# Onsager's bound, improved by the squares of the random-phase approximation: 6 electrons in 6 orbitals of 1,2,4-triazole with its C1–H6 bond stretched to 1.75 Å

1,2,4-triazole (C₂H₃N₃, SMILES c1nc[nH]n1, with its heavy atoms numbered from the left), with its C1–H6 bond stretched from 1.07 to 1.75 Å. Bond lengths in Å: C1–N2 1.35; C1–N5 1.31. We keep 6 electrons in 6 localized RHF/6-31G* orbitals, and freeze the other 30. Filled in the mean field: 1 = σ(C1–N2), 2 = σ(C1–H6), 3 = π(C1–N5). Empty: 4 = σ*(C1–H6), 5 = π*(N2–C1–N5), 6 = σ*(C1–N2). The exchange integrals (pq|pq) listed below are rounded up, to keep the repulsion positive.

H = Σ h_pq E_pq + ½ Σ (pq|rs) (E_pq E_rs − δ_qr E_ps), where E_pq = a†_p↑ a_q↑ + a†_p↓ a_q↓. It is defined by these rounded integrals, in millihartree, with h_pq = h_qp and (pq|rs) = (qp|rs) = (rs|pq). Any others are zero.
h11 = −3141, h22 = −2321, h33 = −2212, h44 = −1995, h55 = −2047, h66 = −1925, h12 = −102, h14 = 22, h16 = −177, h24 = −403, h26 = −30, h35 = 236, h46 = −22
(11|11) = 802, (11|22) = 349, (11|33) = 353, (11|44) = 363, (11|55) = 443, (11|66) = 709, (22|22) = 530, (22|33) = 300, (22|44) = 523, (22|55) = 348, (22|66) = 366, (33|33) = 487, (33|44) = 304, (33|55) = 453, (33|66) = 365, (44|44) = 554, (44|55) = 353, (44|66) = 381, (55|55) = 480, (55|66) = 455, (66|66) = 687
(12|12) = 12, (13|13) = 11, (14|14) = 17, (15|15) = 18, (16|16) = 163, (23|23) = 11, (24|24) = 168, (25|25) = 23, (26|26) = 19, (34|34) = 8, (35|35) = 122, (36|36) = 10, (45|45) = 19, (46|46) = 22, (56|56) = 28
(11|12) = 7, (11|14) = −35, (11|16) = −40, (11|24) = 114, (11|26) = 37, (11|35) = −88, (11|46) = 21, (22|12) = 14, (22|14) = 27, (22|16) = 64, (22|24) = 25, (22|26) = −8, (22|35) = −70, (22|46) = −3, (33|12) = 3, (33|14) = −10, (33|16) = 54, (33|24) = 84, (33|26) = −9, (33|35) = 56, (33|46) = −22, (44|12) = 10, (44|14) = 25, (44|16) = 67, (44|24) = 1, (44|26) = −8, (44|35) = −70, (44|46) = −6, (55|12) = 11, (55|14) = −7, (55|16) = 50, (55|24) = 110, (55|26) = 3, (55|35) = −4, (55|46) = −11, (66|12) = 7, (66|14) = −29, (66|16) = −27, (66|24) = 125, (66|26) = 25, (66|35) = −87, (66|46) = 10
(12|14) = 10, (12|16) = 16, (12|24) = 18, (12|26) = 9, (12|35) = −9, (12|46) = 9, (13|15) = −11, (13|23) = 5, (13|25) = −8, (13|34) = 3, (13|36) = 9, (13|45) = −6, (13|56) = −15, (14|16) = 17, (14|24) = −5, (14|26) = 6, (14|35) = −4, (14|46) = 9, (15|23) = −7, (15|25) = 11, (15|34) = −5, (15|36) = −11, (15|45) = 9, (15|56) = 14, (16|24) = 38, (16|26) = −9, (16|35) = −27, (16|46) = −20, (23|25) = −14, (23|34) = 8, (23|36) = 3, (23|45) = −12, (23|56) = −6, (24|26) = 3, (24|35) = −36, (24|46) = −8, (25|34) = −11, (25|36) = −6, (25|45) = 20, (25|56) = 12, (26|35) = −6, (26|46) = 18, (34|36) = 2, (34|45) = −11, (34|56) = −4, (35|46) = −4, (36|45) = −5, (36|56) = −14, (45|56) = 9

Proved bounds are rounded outwards, the gaps between them come from the printed numbers, and a number after “at most” is rounded up. Means, estimates and other approximate numbers below are rounded one at a time, so a list of them can miss its exact total in the last digit, and one that shows as zero may just be small. The bounds and gains that are used to compare choices come from unrounded coefficients, so a proof with rounded ones can differ from them. Choices that are combined are tuned again together, so their gains do not simply add.

The aim is to bound the lowest energy E of 6 electrons from below, by writing H as nonnegative operators plus a one-electron operator. Write E12 for E_pq with p = 1 and q = 2, n1 = E11, T12 = E12 + E21 and |A|² = A†A.

## The repulsion as a sum of squares

Measure the densities from their mean-field values: δn1 = n1 − 2, δn2 = n2 − 2, δn3 = n3 − 2, δn4 = n4, δn5 = n5 and δn6 = n6. Let X_pq be δn_p for p = q and T_pq for p < q, and W = ½ Σ (pq|rs) X_pq X_rs, summed over p ≤ q and r ≤ s. Then H − W = Σ h_pq E_pq + J − S. Here J is the mean field's Hartree potential less its Hartree energy, and S = ½ Σ (pr|rq) E_pq is the self-interaction:
J = −7646 + 3008 n1 + 2358 n2 + 2280 n3 + 2380 n4 + 2488 n5 + 2880 n6 + 48 T12 − 36 T14 + 156 T16 + 446 T24 + 40 T26 − 204 T35 − 8 T46
S = 511.5 n1 + 381.5 n2 + 324.5 n3 + 394 n4 + 345 n5 + 464.5 n6 + 11.5 T12 − 13 T16 + 41 T24 + 20 T26 + T35 + 17.5 T46

Completing the square in each X in turn (a Cholesky factorization) writes W as a sum of squares of Hermitian operators, whose weights are all positive: δn1 401, δn2 189, δn3 137, δn4 19, δn5 15, δn6 18, T12 4.9, T13 5.5, T14 1.5, T15 3.5, T16 52, T23 4.1, T24 34, T25 2.4, T26 2.0, T34 0.97, T35 21, T36 0.83, T45 0.19, T46 0.87, T56 1.7. Dropping W, as Onsager did, leaves
H ≥ −7646 − 644.5 n1 − 344.5 n2 − 256.5 n3 − 9 n4 + 96 n5 + 490.5 n6 − 65.5 T12 − 14 T14 − 8 T16 + 2 T24 − 10 T26 + 31 T35 − 47.5 T46
A one-electron operator is least when the lowest eigenvectors of its matrix are filled with two electrons each. Its eigenvalues, rounded down, are −658.6, −331, −259.3, −13.2, 98.7 and 495.1, so E ≥ −7646 − 2·658.6 − 2·331 − 2·259.3 = −10143.8. Here and below, weights and slacks are shown rounded, but the weights' signs and the bounds on the eigenvalues were checked in exact arithmetic.

## A trial state

H is small enough to diagonalize numerically, so we use the ground state and its energy to choose a short trial state, allowing up to seven configurations and 26 determinants in all. For an upper bound, mix these configurations, where |2↑↓↑↓0⟩ means a†_1↑ a†_1↓ a†_2↑ a†_3↓ a†_4↑ a†_5↓ acting on the vacuum, and so on:
φ1 = |222000⟩
φ2 = |202200⟩
φ3 = |220020⟩
φ4 = |022002⟩
φ5 = |2↑↓↑↓0⟩ − |2↑↓↓↑0⟩ − |2↓↑↑↓0⟩ + |2↓↑↓↑0⟩
φ6 = |200220⟩
φ7 = |↑↑2↓0↓⟩ − 2|↑↓2↑0↓⟩ + |↑↓2↓0↑⟩ + |↓↑2↑0↓⟩ − 2|↓↑2↓0↑⟩ + |↓↓2↑0↑⟩
The determinant |222000⟩ has the energy −2·3141 − 2·2321 − 2·2212 + 802 + 530 + 487 + 4·349 + 4·353 + 4·300 − 2·12 − 2·11 − 2·11 = −9589. By the Slater–Condon rules, the lower triangle of ⟨φi|H + 9589|φj⟩ is
φ1: 0
φ2: 168, 744
φ3: 122, 0, 837
φ4: 163, 0, 0, 2421
φ5: 94, 24, 24, 0, 2570
φ6: 0, 122, 168, 0, 94, 1587
φ7: 228, 174, 0, 174, 72, 0, 20538
Take ψ = 100 φ1 − 21 φ2 − 14 φ3 − 6 φ4 − 3 φ5 + 3 φ6 − φ7. Then ⟨ψ|H + 9589|ψ⟩ = −723845 and ⟨ψ|ψ⟩ = 10730, so E ≤ −9589 − 723845/10730 ≤ −9656.4.

## Where the slack is

Dropping W treats every X as if it could stay at zero. But in |222000⟩ a transition density T_ia, from an orbital i to an emptier orbital a, has ⟨T_ia²⟩ = n_i − n_a, so the loss should be near ½ Σ (n_i − n_a)(ia|ia) = 17 + 18 + 163 + 168 + 23 + 19 + 8 + 122 + 10 = 548. The bounds are in fact about 487.4 apart, of which ⟨W⟩ in ψ is 427.4, and 60.0 is the one-electron operator's mean in ψ above its minimum.

## Squares that nearly vanish on the ground state

The de-excitation E_ia gives zero on the mean-field state, so a square built around it wastes little. With a little T_ia added, w E_ia + c T_ia = (w + c) E_ia + c E_ai has the form of an annihilation operator of the random-phase approximation. For any C = Σ c_pq X_pq and w > 0,
|w E_ia + C|²/w = w E_ai E_ia + ½ (T_ia C + C T_ia) + C²/w + ½ [E_ai − E_ia, C].
The two middle terms come out of W. The commutator is a one-electron operator, by [E_pq, E_rs] = δ_qr E_ps − δ_ps E_rq. The first term has to be paid for by the gap between the two orbitals' levels, which are the coefficients of n_i and n_a in the bound on H above. The operator E_ai E_ia is at most 2, and vanishes if a is empty or i is full, so for any split w = u + v with u, v ≥ 0,
2u (2 − n_i) + 2v n_a − w E_ai E_ia ≥ 0.
Subtracting this from H raises level i by 2u and lowers level a by 2v. For an estimate take C = c T_ia alone. It uses up the term ½ K T_ia² of W, where K = (ia|ia), when c + c²/w = K/2, and its commutator c (n_a − n_i) then gains c for each electron that i has more than a. The levels meet when 2w + 2c reaches their gap Δ, which gives c = KΔ/(2K + 2Δ).

| excitation i → a | K | Δ | c | w | estimated gain |
| --- | --- | --- | --- | --- | --- |
| 1 → 4 | 17 | 635.5 | 8.3 | 309 | 17 |
| 1 → 5 | 18 | 740.5 | 9 | 361 | 18 |
| 1 → 6 | 163 | 1135 | 71.3 | 496 | 143 |
| 2 → 4 | 168 | 335.5 | 56 | 112 | 112 |
| 2 → 5 | 23 | 440.5 | 11 | 209 | 22 |
| 2 → 6 | 19 | 835 | 9.3 | 408 | 19 |
| 3 → 4 | 8 | 247.5 | 4 | 120 | 8 |
| 3 → 5 | 122 | 352.5 | 45.3 | 131 | 91 |
| 3 → 6 | 10 | 747 | 5 | 369 | 10 |

Excitations that share an orbital have to share its distance from the Fermi level, so begin with the best set that share none, leaving out any that gains under a tenth as much as the largest. That is 1 → 6, 2 → 4 and 3 → 5, for an estimated gain of 346. Once T_ia² is used up, W can stay positive only if its other terms with T_ia go too. So each further X_pq enters C with about (ia|pq)/(1 + 2c/w), less whatever any other squares already take of that coupling. Since all the levels have to fit around one Fermi level, we take w and its split into u and v from a numerical optimization of every coefficient, and then tune them to suit this rule for C.

For 1 → 6 take u = 120 and v = 190:
480 − 240 n1 + 380 n6 − 310 E61E16 ≥ 0
|310 E16 + C16|²/310 ≥ 0, with C16 = 66.6 T16 − 34.8 δn1 + 42.2 δn2 + 36.6 δn3 + 45.1 δn4 + 31.1 δn5 − 26 δn6 + 10.4 T12 + 12 T14 + 17.9 T24 − 6.6 T26 − 12.8 T35 − 13.9 T46
½ [E61 − E16, C16] = −66.6 n1 + 66.6 n6 + 3.3 T12 + 6.95 T14 − 4.4 T16 + 5.2 T26 + 6 T46

For 2 → 4 take u = 70 and v = 26:
280 − 140 n2 + 52 n4 − 96 E42E24 ≥ 0
|96 E24 + C24|²/96 ≥ 0, with C24 = 52.9 T24 + 52.3 δn1 + 6.5 δn2 + 41 δn3 − 5.1 δn4 + 50.9 δn5 + 57.2 δn6 + 7.7 T12 − 3.2 T14 + 5.5 T16 + 1.5 T26 − 8.5 T35 − 3.3 T46
½ [E42 − E24, C24] = −52.9 n2 + 52.9 n4 + 1.6 T12 + 3.85 T14 + 5.8 T24 + 1.65 T26 + 0.75 T46

For 3 → 5 take u = 33 and v = 71:
132 − 66 n3 + 142 n5 − 104 E53E35 ≥ 0
|104 E35 + C35|²/104 ≥ 0, with C35 = 42.4 T35 − 44.9 δn1 − 36 δn2 + 36.5 δn3 − 37 δn4 + 4.2 δn5 − 43.5 δn6 − 3.7 T12 − 2 T14 − 4.3 T16 − 9.2 T24 − 3.5 T26 − 3.2 T46
½ [E53 − E35, C35] = −42.4 n3 + 42.4 n5 + 16.15 T35

Subtract all these nonnegative operators from H. An exact Cholesky factorization confirms that what remains of W is still a sum of squares. Its terms in the T_ia² are roughly
7.9 T14² + 9.0 T15² + 0.099 T16² + 0.10 T24² + 12 T25² + 9.2 T26² + 4.0 T34² + 0.033 T35² + 5.0 T36²
Dropping it leaves
H ≥ −8538 − 337.9 n1 − 151.6 n2 − 148.1 n3 − 113.9 n4 − 88.4 n5 + 43.9 n6 − 70.4 T12 − 24.8 T14 − 3.6 T16 − 3.8 T24 − 16.85 T26 + 14.85 T35 − 54.25 T46
Its eigenvalues, rounded down, are −364.5, −151.6, −129.4, −127.8, −85 and 62, so E ≥ −8538 − 2·364.5 − 2·151.6 − 2·129.4 = −9829.

The lower bound is at most 172.6 below the upper bound. Evaluating each nonnegative part in ψ shows where that slack lies.

| part | slack |
| --- | --- |
| the bound on E61E16 | 2.3 |
| the square for 1 → 6 | 15.4 |
| the bound on E42E24 | 8.6 |
| the square for 2 → 4 | 10.3 |
| the bound on E53E35 | 4.5 |
| the square for 3 → 5 | 10.6 |
| what remains of W | 96.3 |
| the one-electron part | 24.6 |

## What to add next

- A square for another excitation takes its exchange integral out of W, but competes for the same gaps.
- The bound on E_ai E_ia is loose when both electrons have moved from i to a. Squares of pair operators can put that slack to use. A plain square leaves a loss of K − 2c = K²/(K + Δ), which is roughly twice the pair's true correlation energy, so they should win back about half of that.
- Any sum q of the δn is an integer, so q(q + 1) ≥ 0 and q(q − 1) ≥ 0. Subtracting a multiple of the first spends some of W to lower those orbitals' levels, and of the second to raise them, which can leave more room for u and v.
- A leftover term in T_ia lets the one-electron part mix i and a without paying any repulsion. Centring the squares on another density adds that density's potential, which can cancel the term.

With every coefficient optimized numerically, the inequalities used so far would give about −9826.9. The table has a selection of candidates. Of the other excitations, we try only the five with the largest estimated gains. The last column is how much each candidate would add to that, optimized in the same way (computed, not proved).

| candidate | evidence | gain |
| --- | --- | --- |
| a square for 1 → 4 | what remains of W's T14² term is 15 in ψ, and level 4 is now 224 above level 1 | 11.6 |
| a square for 1 → 5 | what remains of W's T15² term is 18 in ψ, and level 5 is now 250 above level 1 | 9.9 |
| a square for 2 → 5 | what remains of W's T25² term is 22 in ψ, and level 5 is now 63 above level 2 | 8.0 |
| a square for 2 → 6 | what remains of W's T26² term is 18 in ψ, and level 6 is now 196 above level 2 | 12.1 |
| a square for 3 → 6 | what remains of W's T36² term is 10 in ψ, and level 6 is now 192 above level 3 | 11.0 |
| pair squares for 1 → 6 | ½ K²/(K + Δ) ≈ 10.2 | 10.7 |
| pair squares for 2 → 4 | ½ K²/(K + Δ) ≈ 28.0 | 15.1 |
| pair squares for 3 → 5 | ½ K²/(K + Δ) ≈ 15.7 | 14.3 |
| an upward shift of levels 2 and 4 | now at −152 and −114 | 0.0 |
| a downward shift of levels 3 and 5 | now at −148 and −88 | 0.0 |
| new centres | T35 has the coefficient 15, and level 5 is now 60 above level 3 | 14.7 |

Go through the best candidates in order of gain, keeping each that still adds enough to those already kept, up to three now and two more in a second and last round. What counts as enough is set afresh in each round, from its best gain and the distance to the upper bound. Take pair squares for 2 → 4, new centres and pair squares for 3 → 5, for a bound of about −9786.3.

After that the others would add: a square for 1 → 4, 13.9; a square for 1 → 5, 13.6; a square for 2 → 5, 13.3; a square for 2 → 6, 13.5; a square for 3 → 6, 6.6; pair squares for 1 → 6, 10.1; an upward shift of levels 2 and 4, 0.0; a downward shift of levels 3 and 5, 0.0.

Take a square for 1 → 4 and a square for 1 → 5 as well, for a bound of about −9759.9.

## The improved proof

Start again from Onsager's form of H, with new weights and with operators D in place of the C. The weights are found as before, and the D follow the same rule as the C. With that rule and the rounding, the proof can fall short of the optimized bound.

With the pair operator P_p = a_p↓ a_p↑, the bound on E_ai E_ia still holds after subtracting 2u |P_i†|² + 2v |P_a|². Put in their place 2u |P_i† + t P_a†|² + 2v |P_a + t P_i|², which nearly vanish if −t is near the amplitude for moving the pair from i to a. Since 2 (P_a†P_i + P_i†P_a) = T_ia² − 2 E_ai E_ia + n_a − n_i, 2|P_i|² ≤ n_i and 2|P_a†|² ≤ 2 − n_a, that gives
2u (2 − n_i) + 2v n_a + ½ s (T_ia² + n_a − n_i) + u t² (2 − n_a) + v t² n_i − w E_ai E_ia ≥ 0,
where s = 2 (u + v) t and w = u + v + s. We round u t² and v t² up.

For 1 → 6 take u = 72 and v = 238:
288 − 144 n1 + 476 n6 − 310 E61E16 ≥ 0
|310 E16 + D16|²/310 ≥ 0, with D16 = 66.5 T16 − 34.9 δn1 + 40.9 δn2 + 36.7 δn3 + 44.1 δn4 + 30.6 δn5 − 26.4 δn6 + 9.9 T12 + 10.9 T14 + 17.6 T24 − 6.9 T26 − 11.9 T35 − 14.2 T46
½ [E61 − E16, D16] = −66.5 n1 + 66.5 n6 + 3.45 T12 + 7.1 T14 − 4.25 T16 + 4.95 T26 + 5.45 T46

For 2 → 4 take u = 54, v = 24 and s = 41, so that t ≈ 0.26:
223.6 − 126.8 n2 + 64.7 n4 + 20.5 T24² − 119 E42E24 ≥ 0
|119 E24 + D24|²/119 ≥ 0, with D24 = 44.6 T24 + 61.5 δn1 + 8 δn2 + 49.6 δn3 − 6.1 δn4 + 61.2 δn5 + 67.6 δn6 + 9.4 T12 − 3.1 T14 + 6.8 T16 + 1.9 T26 − 9.4 T35 − 3.8 T46
½ [E42 − E24, D24] = −44.6 n2 + 44.6 n4 + 1.55 T12 + 4.7 T14 + 7.05 T24 + 1.9 T26 + 0.95 T46

For 3 → 5 take u = 36, v = 91 and s = 38, so that t ≈ 0.15:
145.8 − 88.9 n3 + 200.1 n5 + 19 T35² − 165 E53E35 ≥ 0
|165 E35 + D35|²/165 ≥ 0, with D35 = 33.8 T35 − 57.8 δn1 − 46.2 δn2 + 47.1 δn3 − 47.7 δn4 + 5.6 δn5 − 55.9 δn6 − 4.7 T12 − 2.2 T14 − 6.3 T16 − 13 T24 − 4.3 T26 − 3.9 T46
½ [E53 − E35, D35] = −33.8 n3 + 33.8 n5 + 20.75 T35

For 1 → 4 take u = 32 and v = 0:
128 − 64 n1 − 32 E41E14 ≥ 0
|32 E14 + D14|²/32 ≥ 0, with D14 = 6.6 T14 − 21.8 δn1 + 16.5 δn2 − 6.2 δn3 + 14.4 δn4 − 4.1 δn5 − 17.7 δn6 + 6.8 T12 + 1.1 T16 − 0.8 T24 + 4.6 T26 − 0.4 T35 + 6.9 T46
½ [E41 − E14, D14] = −6.6 n1 + 6.6 n4 + 0.4 T12 − 18.1 T14 − 3.45 T16 + 3.4 T24 + 0.55 T46

For 1 → 5 take u = 35 and v = 0:
140 − 70 n1 − 35 E51E15 ≥ 0
|35 E15 + D15|²/35 ≥ 0, with D15 = 7.4 T15 − 7.7 T13 − 4.9 T23 + 7.7 T25 − 3.5 T34 − 7.7 T36 + 6.3 T45 + 9.8 T56
½ [E51 − E15, D15] = −7.4 n1 + 7.4 n5 − 3.85 T12 − 3.15 T14 − 4.9 T16 − 3.85 T35

To recentre, replace each X by X − x in the D and in what remains of W, and each E_ia in its square by E_ia − x_ia/2. These squares stay nonnegative, and the commutators don't change. The x are tuned numerically along with the weights, and x_ia tends to have the opposite sign to the leftover coefficient of T_ia:
−0.04 for δn1, −0.14 for δn2, −0.06 for δn3, 0.14 for δn4, 0.06 for δn5, 0.04 for δn6, 0.04 for T12, −0.02 for T16, 0.06 for T24, 0.24 for T26, −0.04 for T35, 0.14 for T46
The old squares minus the new ones is linear in the X, and joins the one-electron part. It is Σ (pq|rs) x_pq (X_rs − ½ x_rs) + ½ Σ (w − 2s) x_ia (T_ia − ½ x_ia). That comes to
−55.5319 + 26.9 n1 + 3.82 n2 − 4.4 n3 + 7.16 n4 + 8.18 n5 + 25.82 n6 + 4.94 T12 + 2.76 T14 − 6.62 T16 + 10.83 T24 + 8.28 T26 − 14.2 T35 + 7.64 T46

Subtract all these nonnegative operators from H. An exact Cholesky factorization confirms that what remains of W is still a sum of squares. Its terms in the T_ia² are roughly
0.045 T14² + 0.035 T15² + 0.068 T16² + 0.14 T24² + 9.8 T25² + 8.5 T26² + 3.7 T34² + 0.072 T35² + 3.3 T36²
Dropping it leaves
H ≥ −8626.9319 − 259.1 n1 − 169.28 n2 − 138.2 n3 − 117.74 n4 − 137.12 n5 − 26.18 n6 − 62.11 T12 − 1.79 T14 − 2.02 T16 + 2.38 T24 − 8.57 T26 − 0.1 T35 − 46.81 T46
Its eigenvalues, rounded down, are −291, −138.3, −138, −137.4, −137.2 and −6, so E ≥ −8626.9319 − 2·291 − 2·138.3 − 2·138 = −9761.5319.

The lower bound is at most 105.2 below the upper bound. Evaluating each nonnegative part in ψ shows where that slack lies.

| part | slack |
| --- | --- |
| the bound on E61E16 | 2.3 |
| the square for 1 → 6 | 15.2 |
| the bound on E42E24 | 1.1 |
| the square for 2 → 4 | 3.2 |
| the bound on E53E35 | 1.0 |
| the square for 3 → 5 | 2.6 |
| the bound on E41E14 | 0.5 |
| the square for 1 → 4 | 4.4 |
| the bound on E51E15 | 0.5 |
| the square for 1 → 5 | 10.3 |
| what remains of W | 56.1 |
| the one-electron part | 7.9 |
| rounding of the total and of the rows above | 0.1 |

## Result

So, rounding outwards, −9761.6 ≤ E ≤ −9656.4 is proved for this Hamiltonian. The window is 105.2 millihartree wide, against the 67.4 by which the upper bound lies below the mean-field determinant. Diagonalizing in floating point gives E ≈ −9661.5, which isn't part of the proof.